Four strictly correlated electrons in a row of two model atoms

On a continuous line, the density ρ is a sum of normalized peaks, with weights 1 for exp(−2|x|) and 3 for exp(−3|x − 2|). Pairs at distance d repel with w = 1/(d + 1). V is the least mean repulsion of any plan, a joint distribution of the four positions with density ρ.

Bounds on the repulsion are rounded outwards (lower ones down, upper ones up), but the terms of a sum to the nearest. Gaps come from the printed numbers.

Let N(x) be the mean number to the left of x. For falling, convex w, Seidl's plan is optimal (Colombo, De Pascale and Di Marino): draw t uniformly from (0, 1), and put the electrons where N(x) = t, t + 1, t + 2 and t + 3. It keeps the count in every interval as steady as whole numbers allow. Here the electrons' territories meet at x = 0.98, 1.87 and 2.14.

To bound its energy, cut t into K equal slices. Since w is convex, a pair's mean repulsion in a slice is at least w at its mean distance (Jensen), and at most the chord of w there, drawn across all distances that the positions' ranges allow (w at the least, if they are unbounded). For K = 5, with the chords from unrounded positions:
t | ranges of the positions | mean positions | repulsion ≥ | ≤
0 to 0.2 | −∞ to −0.46, 0.98 to 1.38, 1.87 to 1.93, 2.14 to 2.21 | −0.960, 1.205, 1.900, 2.173 | 0.3160 + 0.2591 + 0.2420 + 0.5900 + 0.5081 + 0.7855 ≥ 2.700 | 2.891
0.2 to 0.4 | −0.46 to −0.11, 1.38 to 1.58, 1.93 to 1.98, 2.21 to 2.31 | −0.27, 1.49, 1.95, 2.26 | 0.3623 + 0.3106 + 0.2833 + 0.6849 + 0.5650 + 0.7634 ≥ 2.969 | 2.987
0.4 to 0.6 | −0.11 to 0.11, 1.58 to 1.70, 1.98 to 2.03, 2.31 to 2.44 | 0.00, 1.64, 2.00, 2.37 | 0.3788 + 0.3333 + 0.2967 + 0.7353 + 0.5780 + 0.7299 ≥ 3.052 | 3.065
0.6 to 0.8 | 0.11 to 0.43, 1.70 to 1.80, 2.03 to 2.08, 2.44 to 2.68 | 0.250, 1.752, 2.050, 2.546 | 0.3997 + 0.3571 + 0.3034 + 0.7704 + 0.5574 + 0.6684 ≥ 3.056 | 3.076
0.8 to 1 | 0.43 to 0.98, 1.80 to 1.87, 2.08 to 2.14, 2.68 to ∞ | 0.688, 1.834, 2.106, 3.011 | 0.4660 + 0.4136 + 0.3009 + 0.7862 + 0.4593 + 0.5249 ≥ 2.950 | 3.260

Averaging over the slices, with the last upper bound standing for V in gap/V:
K | V ≥ | V ≤ | gap/V | time
1 | 2.90 | 4.59 | 57% | <0.01 s
2 | 2.92 | 3.38 | 16% | 0.01 s
5 | 2.9454 | 3.0558 | 3.7% | 0.02 s
20 | 2.9527 | 2.9680 | 0.52% | 0.07 s
100 | 2.95390 | 2.95579 | 0.064% | 0.3 s
500 | 2.954044 | 2.954308 | 0.0089% | 2 s

The dual certificate is the Kantorovich potential u, whose slope at x is the leftward force from the other electrons when one is at x. With u(−∞) = 0, uncertified and from unrounded positions:
x | ρ | N(x) | the others | u′ | u
−1.5 | 0.050 | 0.025 | 1.0, 1.9, 2.1 | 0.18 | 0.73
−1 | 0.14 | 0.068 | 1.2, 1.9, 2.2 | 0.22 | 0.83
−0.5 | 0.37 | 0.185 | 1.4, 1.9, 2.2 | 0.28 | 0.96
0 | 1.0 | 0.504 | 1.6, 2.0, 2.4 | 0.34 | 1.11
0.5 | 0.42 | 0.833 | 1.8, 2.1, 2.7 | 0.43 | 1.30
1 | 0.36 | 1.007 | −2.1, 1.9, 2.1 | 0.45 | 1.55
1.5 | 1.1 | 1.310 | −0.2, 2.0, 2.3 | 0.66 | 1.82
2 | 4.5 | 2.491 | 0.0, 1.6, 2.4 | −0.11 | 2.09
2.5 | 1.0 | 3.662 | 0.2, 1.7, 2.0 | −0.88 | 1.69
3 | 0.23 | 3.924 | 0.8, 1.8, 2.1 | −0.59 | 1.33
3.5 | 0.051 | 3.983 | 0.9, 1.9, 2.1 | −0.40 | 1.09

Moving the peaks, with their shapes fixed (K = 200):
centres | V ≥ | V ≤
0, 1 | 3.39719 | 3.39817
0, 1.5 | 3.15024 | 3.15112
0, 3 | 2.69048 | 2.69120
0, 4 | 2.53134 | 2.53203